Do 2sσ and 3dσ cross in ClNa²⁷⁺?

An electron in ℝ³ has H = −½Δ − 17/r_A − 11/r_B in atomic units, with A and B fixed R apart. In ξ = (r_A+r_B)/R and η = (r_B−r_A)/R, the level 2sσ has axial angular momentum m = 0, one node in ξ and no node in η, and 3dσ has m = 0, no node in ξ and 2 nodes in η (the names are those of the united atom). Are their energies E(R) ever equal?

Bounds are rounded outwards (lower ones down, upper ones up). The column "apart by at least" and the percentage come from the printed bounds.

2sσ starts from charge 28's 2s as −98 + 12217R². At large R, 2sσ becomes A's n = 2 parabolic state with n₁ = 1, n₂ = 0, at −289/8. There it is about −289/8 − 11/R + 33/(17R²).
3dσ starts from charge 28's 3d as −392/9 − 103.4R². 1sσ, 2pσ and 3dσ never cross, so at large R they end at −289/2 (n = 1 on A), −121/2 (n = 1 on B) and −289/8 (n = 2 on A), 3dσ with parabolic numbers n₁ = 0, n₂ = 1. There it is about −289/8 − 11/R − 33/(17R²).
These series put 2sσ lower at small R and 3dσ lower at large R.

With E = −2p²/R², 2r_Ar_B(H−E) is the sum of X = −∂(ξ²−1)∂ + p²(ξ²−1) − 28Rξ on ξ > 1 and Y = −∂(1−η²)∂ + p²(1−η²) − 6Rη on |η| < 1. 2sσ pairs X's second eigenvalue α with Y's lowest β, and 3dσ the lowest with the third. As α + β grows with p and vanishes at the level, a level is above a trial energy exactly when its α + β > 0 there. On Laguerre and Legendre series, X and Y are diagonal plus a sum of squares. Dropping the squares beyond a cut gives exact floors under α and β, and zeroing the coefficients beyond it gives ceilings.
At R = 0.25 and p = 1.35, 2sσ has α ≤ −1.3 and β ≤ 0.8, so α + β ≤ −0.5; 3dσ has α ≥ −6.5 and β ≥ 6.9, so α + β ≥ 0.4. So 2sσ < −2(1.35/0.25)² < 3dσ.
At R = 0.4 and p = 2.15, 2sσ has α ≥ −1.0 and β ≥ 1.4, so α + β ≥ 0.4; 3dσ has α ≤ −8.8 and β ≤ 8.5, so α + β ≤ −0.3. So 3dσ < −2(2.15/0.4)² < 2sσ.
Hence they cross between 0.25 and 0.4. At 0.4, cuts at N Laguerre and L Legendre terms give:
N | L | 3dσ | 2sσ | apart by at least | time
3 | 4 | [−76.5, −60.0] | [−56.2, −55.3] | 3.8 | 5 ms
3 | 6 | [−61.36, −61.20] | [−55.36, −55.34] | 5.84 | 5 ms

Bisecting [0.25, 0.4], with cuts that enclose each level to 1/30 of their difference before rounding:
R | 2sσ | 3dσ | lower | N, L (each the larger of the two levels')
0.3 | [−59.7, −59.6] | [−56.7, −56.6] | 2sσ | 3, 6
0.35 | [−57.4, −57.2] | [−59.6, −59.5] | 3dσ | 3, 6
0.32 | [−58.65, −58.63] | [−57.93, −57.92] | 2sσ | 3, 7
0.34 | [−57.8, −57.7] | [−59.1, −59.0] | 3dσ | 3, 7
0.33 | [−58.17, −58.16] | [−58.51, −58.50] | 3dσ | 4, 7
0.325 | [−58.40, −58.39] | [−58.22, −58.21] | 2sσ | 4, 7
0.328 | [−58.26, −58.25] | [−58.40, −58.38] | 3dσ | 4, 7
0.326 | [−58.352, −58.350] | [−58.277, −58.275] | 2sσ | 4, 7
0.327 | [−58.304, −58.303] | [−58.333, −58.332] | 3dσ | 4, 8
A crossing lies in [0.326, 0.327], a range of 0.31%. The product RE falls as R grows, by the virial theorem, so the energy there is between 0.327×(−58.304)/0.326 ≥ −58.49 and 0.326×(−58.35)/0.327 ≤ −58.17, using long cuts for 2sσ's floor at 0.327 and its ceiling at 0.326.

There, uncertified, 2sσ has kinetic energy 43.0, ⟨ξ⟩ = 1.82 and ⟨η⟩ = 0.64 in its eigenfunctions of X and Y, and 3dσ has 77.0, 1.46 and −0.04, so the slopes differ by 34.0/0.326 ≈ 104. Both have m = 0, yet the non-crossing rule fails, because α is a further conserved quantity: about −1.07 for 2sσ and −7.62 for 3dσ.

Since RE falls, on a stretch [x, y] the difference 2sσ − 3dσ is at least (y × 2sσ's floor at y − x × 3dσ's ceiling at x)/y:
on [0.68, 0.8], (0.68×57.2 − 0.8×47.4)/0.8 ≥ 1.22;
on [0.57, 0.68], (0.57×60.2 − 0.68×49)/0.68 ≥ 1.46;
on [0.479, 0.57], (0.479×61.7 − 0.57×50.9)/0.57 ≥ 0.949;
on [0.422, 0.479], (0.422×61.5 − 0.479×53)/0.479 ≥ 1.18;
on [0.4, 0.422], (0.4×61.2 − 0.422×54.7)/0.422 ≥ 3.30.
That excludes a crossing from 0.4 to 0.8.